Ground-state positivity for an Ising–XXZ model on a tree of five sites

Each site has a spin ½ with Pauli matrices X, Y, Z, and a string is a product of these. Without a trial state, bound ⟨O⟩ from below in every ground state, for
  (a) H = 3Z₁Z₂ + 3Z₂Z₃ + 3Z₂Z₄ + 3Z₄Z₅ + 2X₁X₂ + 2Y₁Y₂ + X₄X₅ + Y₄Y₅
    O = −X₄X₅
  (b) H = 2Z₁Z₂ + 2Z₂Z₃ + 2Z₂Z₄ + 2Z₄Z₅ + X₄X₅ + Y₄Y₅ + X₂X₃ + Y₂Y₃
    O = −Z₂Z₄
  (c) H = Z₁Z₂ + Z₂Z₃ + Z₂Z₄ + Z₄Z₅ + X₂X₄ + Y₂Y₄
    O = −Z₁Z₂

Lower bounds are rounded down. Percentages come from the rounded numbers as printed.

(a) No operator A can lower a ground state's energy E₀, so ⟨A†[H, A]⟩ = ⟨A†(H − E₀)A⟩ ≥ 0. Write Re for the Hermitian part. Squares have nonnegative means in any state. Take
  A₁ = Y₅ + iZ₄X₅
    [H, A₁] = −6iZ₄X₅ − 6Y₅ + 2iX₄Z₅ + 2Y₄
    Re(A₁†[H, A₁]) = −12 − 12Z₄Z₅ − 4X₄X₅ + 4Y₄Y₅
  A₂ = 7Z₅ + 4iX₄Y₅
    [H, A₂] = −24Z₂Y₄Y₅ + 8Z₄ + 14iY₄X₅ − 14iX₄Y₅ − 8Z₅
    Re(A₂†[H, A₂]) = −112 − 96Z₂Z₄ + 112Z₄Z₅ − 130Y₄Y₅ − 130X₄X₅
  A₃ = 8X₄X₅ − 5Z₄Z₅ − 6iZ₂Y₄X₅
    A₃†A₃ = 125 + 80Y₄Y₅ + 96Z₂Z₄
Let W = 25Re(A₁†[H, A₁]) + 2Re(A₂†[H, A₂]) + 2A₃†A₃, and compare it with O term by term:
operator | coefficient in W | in 360·O
X₄X₅ | 25·(−4) + 2·(−130) = −360 | −360
Z₄Z₅ | 25·(−12) + 2·112 = −76 | 0
Y₄Y₅ | 25·4 + 2·(−130) + 2·80 = 0 | 0
Z₂Z₄ | 2·(−96) + 2·96 = 0 | 0
1 | 25·(−12) + 2·(−112) + 2·125 = −274 | 0
So 360·O = W + 274 + 76Z₄Z₅. As ⟨W⟩ ≥ 0 and no string's mean exceeds 1 in size, ⟨O⟩ ≥ (274 − 76)/360 = 0.55.

Numerically (uncertified) the least mean is 0.710, of which the bound proves 77%.

(b) Take
  A₁ = 2Y₄Y₅ + iZ₂X₄Y₅
    [H, A₁] = −8iZ₂X₄Y₅ − 4Y₄Y₅ − 2Z₂Z₅ + 2Z₂Z₄ + 2Y₂X₃X₄Y₅ − 2X₂Y₃X₄Y₅
    Re(A₁†[H, A₁]) = −16 − 20Z₂Z₄ − 2X₄X₅ − 2Y₄Y₅ − 2X₂X₃ − 2Y₂Y₃
  A₂ = 9X₂ − 4iY₂Z₄ + 2X₂X₄X₅ + 2X₂Y₄Y₅ + 2X₃ + 2iZ₂Y₃
    A₂†A₂ = 113 + 72Z₂Z₄ + 36X₄X₅ + 36Y₄Y₅ + 36X₂X₃ + 36Y₂Y₃ − 8Z₄Z₅ + 8X₂X₃X₄X₅ + 8Y₂Y₃X₄X₅ + 8X₂X₃Y₄Y₅ + 8Y₂Y₃Y₄Y₅ − 8Z₂Z₃
Let W = 18Re(A₁†[H, A₁]) + A₂†A₂:
operator | in W | in 288·O
Z₂Z₄ | 18·(−20) + 72 = −288 | −288
X₄X₅ | 18·(−2) + 36 = 0 | 0
Y₄Y₅ | 18·(−2) + 36 = 0 | 0
X₂X₃ | 18·(−2) + 36 = 0 | 0
Y₂Y₃ | 18·(−2) + 36 = 0 | 0
Z₄Z₅ | −8 | 0
X₂X₃X₄X₅ | 8 | 0
Y₂Y₃X₄X₅ | 8 | 0
X₂X₃Y₄Y₅ | 8 | 0
Y₂Y₃Y₄Y₅ | 8 | 0
Z₂Z₃ | −8 | 0
1 | 18·(−16) + 113 = −175 | 0
So 288·O = W + 175 + 8Z₄Z₅ − 8X₂X₃X₄X₅ − 8Y₂Y₃X₄X₅ − 8X₂X₃Y₄Y₅ − 8Y₂Y₃Y₄Y₅ + 8Z₂Z₃. Thus ⟨O⟩ ≥ (175 − 8 − 8 − 8 − 8 − 8 − 8)/288 = 127/288 ≥ 0.4409.

Numerically the least mean is 0.577, of which the bound proves 76%.

(c) Take
  A₁ = 2Y₁ + iX₁Z₂
    [H, A₁] = −4iX₁Z₂ − 2Y₁ + 2X₁Y₂X₄ − 2X₁X₂Y₄
    Re(A₁†[H, A₁]) = −8 − 10Z₁Z₂ − 2X₂X₄ − 2Y₂Y₄
  A₂ = 4Z₁Z₂ − 4Y₂Y₄ − 4Z₁Z₄ − 9iZ₁X₂Y₄
    A₂†A₂ = 129 − 32Z₂Z₄ + 72Y₂Y₄ + 72Z₁Z₂ + 72X₂X₄
Let W = 36Re(A₁†[H, A₁]) + A₂†A₂:
operator | in W | in 288·O
Z₁Z₂ | 36·(−10) + 72 = −288 | −288
X₂X₄ | 36·(−2) + 72 = 0 | 0
Y₂Y₄ | 36·(−2) + 72 = 0 | 0
Z₂Z₄ | −32 | 0
1 | 36·(−8) + 129 = −159 | 0
So 288·O = W + 159 + 32Z₂Z₄. Thus ⟨O⟩ ≥ (159 − 32)/288 = 127/288 ≥ 0.4409.

Numerically the least mean is 0.832, of which the bound proves 53%.